A quantum dot of 20 unit cubes in four layers

Layer 1:
· · · · · · ·
· · A · · · ·
· · · · · · ·
· · · · · · ·

Layer 2:
· · · B · · ·
C D E F G H I
J K L M · · ·
N O P · · · ·

Layer 3:
· · · Q · · ·
· · · R · · ·
· · · S · · ·
· · · · · · ·

Layer 4:
· · · · · · ·
· · · T · · ·
· · · · · · ·
· · · · · · ·

Layers are stacked along z, with x to the right and y up the page. Bound the lowest eigenvalue λ of the continuum −∇² in the union of A to T, with ψ = 0 on its surface. Is the seven-point finite-difference eigenvalue a bound here?

Bounds are rounded outwards (lower ones down, upper ones up). Gaps come from the printed bounds.

Enlarging the dot lowers λ, so the enclosing 7×4×4 box gives λ ≥ π²(1/49 + 1/16 + 1/16) ≥ 1.435. The ball of the same volume 20, with a radius just under 1.6839, lies lower too (Faber–Krahn), so λ ≥ π²/1.6839² ≥ 3.480. Along a wall-to-wall chord of length ℓ, the kinetic energy is at least π²/ℓ² per unit probability. Summed over the axis-parallel chords through a point, 1/ℓ² is 1/49 + 1/9 + 1/9 = 107/441 in F; 1/49 + 1/9 + 1/4 = 673/1764 in E; 1/16 + 1/9 + 1/4 = 61/144 in M; 1/49 + 1/9 + 1 = 499/441 in C and D; 1/16 + 1/9 + 1 = 169/144 in J, K and L; 1/9 + 1/9 + 1 = 11/9 in N, O, P and R; and no less in A, B, G, H, I, Q, S and T. So λ ≥ 107π²/441 ≥ 2.394.

A plane section, which costs at least its own lowest level (certified separately), can replace two of the chords. Each cube then pays for its section and for the chord normal to it.

normal | sections and their lower bounds | a cheapest cube | λ ≥
x | BFMQRST 3.26; AELP 9.35; CJN, DKO 10.96; G, H, I 19.73 | F: 3.26 + π²/49 | 3.46
y | ACDEFGHIRT 7.19; JKLMS 9.31; NOP 10.96; BQ 12.33 | C: 7.19 + π²/9 | 8.28
z | BCDEFGHIJKLMNOP 1.92; QRS 10.96; A, T 19.73 | F: 1.92 + π²/9 | 3.01

The inscribed 3×3×1 box CDEJKLNOP gives λ ≤ 11π²/9 ≤ 12.07. A better trial state mixes the normalized ground states of four boxes, each extended by zero: u₁ on CDEJKLNOP (3×3×1, level 12.07), u₂ on CDEFJKLM (4×2×1, level 12.96), u₃ on BFMQRS (1×3×2, level 13.44) and u₄ on AE (1×1×2, level 22.21). Where they overlap, (∫uᵢuⱼ, ∫∇uᵢ·∇uⱼ) is (0.722, 8.37) for u₁u₂; (0.0769, 0.359) for u₁u₄; (0.116, 0.489) for u₂u₃; (0.208, 1.16) for u₂u₄. These are rounded to the safe side, and ψ = 10u₁ + 6u₂ + 4u₃ + u₄ has ∫ψ² ≥ 249.242 and ∫|∇ψ|² ≤ 2959.782, so λ ≤ 11.88.

Hersch's method gives each shared face its own number p, and adds p∫ψ² over that face to the energy on one side and −p∫ψ² on the other, which changes nothing in total. Each cube then separates into intervals with these Robin coefficients at their ends (∞ at walls), and λ is at least the lowest cube's level. The table gives each interval's two coefficients and its ground state, with rounded constants and coordinates measured within the cube, and adds up the exact levels, each rounded down.

cube | x ends: ground state | y | z | level ≥
A | (∞, ∞): sin(πx) | (∞, ∞): sin(πy) | (∞, −3.2): sinh(3.19z) | 9.86 + 9.86 − 10.18 = 9.54
B | (∞, ∞): sin(πx) | (−2.1, ∞): sinh(2.03(1−y)) | (∞, 0.7): sin(1.92z) | 9.86 − 4.12 + 3.68 = 9.42
C | (∞, −1.5): sinh(1.29x) | (−0.5, ∞): sin(1.17(1−y)) | (∞, ∞): sin(πz) | −1.66 + 1.35 + 9.86 = 9.55
D | (1.5, −1.7): cosh(1.71x + 1.4) | (0.1, ∞): sin(1.63(1−y)) | (∞, ∞): sin(πz) | −2.92 + 2.66 + 9.86 = 9.60
E | (1.7, −0.8): sinh(0.596x + 0.37) | (0.7, ∞): sin(1.92(1−y)) | (3.2, ∞): sin(2.48(1−z)) | −0.36 + 3.68 + 6.15 = 9.47
F | (0.8, 3.2): sin(1.58(1−x) + 0.46) | (0.7, 2.1): cos(1.43y − 0.46) | (∞, 1.5): sin(2.17z) | 2.49 + 2.04 + 4.72 = 9.25
G | (−3.2, 3.2): exp(−3.2x) | (∞, ∞): sin(πy) | (∞, ∞): sin(πz) | −10.24 + 9.86 + 9.86 = 9.48
H | (−3.2, 3.2): exp(−3.2x) | (∞, ∞): sin(πy) | (∞, ∞): sin(πz) | −10.24 + 9.86 + 9.86 = 9.48
I | (−3.2, ∞): sinh(3.19(1−x)) | (∞, ∞): sin(πy) | (∞, ∞): sin(πz) | −10.18 + 9.86 + 9.86 = 9.54
J | (∞, −1.5): sinh(1.29x) | (0.8, 0.5): cos(1.08y − 0.64) | (∞, ∞): sin(πz) | −1.66 + 1.15 + 9.86 = 9.35
K | (1.5, −1.1): sinh(1.05x + 0.87) | (0.9, −0.1): cos(0.746y − 0.88) | (∞, ∞): sin(πz) | −1.12 + 0.55 + 9.86 = 9.29
L | (1.1, −0.8): sinh(0.727x + 0.79) | (2.1, −0.7): sinh(0.219y + 0.10) | (∞, ∞): sin(πz) | −0.53 − 0.05 + 9.86 = 9.28
M | (0.8, ∞): sin(1.96(1−x)) | (∞, −0.7): sin(0.921y) | (∞, 1.5): sin(2.17z) | 3.83 + 0.84 + 4.72 = 9.39
N | (∞, −1.3): sinh(0.978x) | (∞, −0.8): sin(0.759y) | (∞, ∞): sin(πz) | −0.96 + 0.57 + 9.86 = 9.47
O | (1.3, −0.9): sinh(0.826x + 0.75) | (∞, −0.9): sin(0.542y) | (∞, ∞): sin(πz) | −0.69 + 0.29 + 9.86 = 9.46
P | (0.9, ∞): sin(1.99(1−x)) | (∞, −2.1): sinh(2.03y) | (∞, ∞): sin(πz) | 3.97 − 4.12 + 9.86 = 9.71
Q | (∞, ∞): sin(πx) | (−1.4, ∞): sinh(1.14(1−y)) | (−0.7, ∞): sin(0.921(1−z)) | 9.86 − 1.31 + 0.84 = 9.39
R | (∞, ∞): sin(πx) | (0.6, 1.4): cos(1.27y − 0.44) | (−1.5, 3.2): sinh(1.44(1−z) + 0.48) | 9.86 + 1.62 − 2.07 = 9.41
S | (∞, ∞): sin(πx) | (∞, −0.6): sin(1.05y) | (−1.5, ∞): sinh(1.29(1−z)) | 9.86 + 1.10 − 1.66 = 9.30
T | (∞, ∞): sin(πx) | (∞, ∞): sin(πy) | (−3.2, ∞): sinh(3.19(1−z)) | 9.86 + 9.86 − 10.18 = 9.54

Hence λ ≥ 9.25, set by F, which beats the planes' 8.28. Subdividing tightens this. Each row below uses the optimal p on its grid for the lower bound, and Rayleigh–Ritz with piecewise triquadratic functions for the upper one. Graded parts grow as 1:3:5 from both ends.

parts per side | numbers p | functions | lower | upper | gap/upper | time
1 | 26 | 53 | 9.37 | 10.77 | 13% | 20 ms
2 equal | 344 | 795 | 9.67 | 10.59 | 8.7% | 60 ms
4 equal | 3296 | 8183 | 10.04 | 10.49 | 4.3% | 0.8 s
4 graded | 3296 | 8183 | 10.16 | 10.46 | 2.9% | 1.0 s
6 graded | 11736 | 29843 | 10.28 | 10.44 | 1.5% | 6.0 s

On a box, the seven-point Laplacian always underestimates λ. On this region it gives, in floating point:

spacing | inner points | eigenvalue | verdict
1/2 | 53 | 9.81 | too low
1/3 | 278 | 10.47 | too high
1/4 | 795 | 10.58 | too high
1/6 | 3185 | 10.59 | too high
1/8 | 8183 | 10.56 | too high

It errs on both sides, so it is no bound of either kind.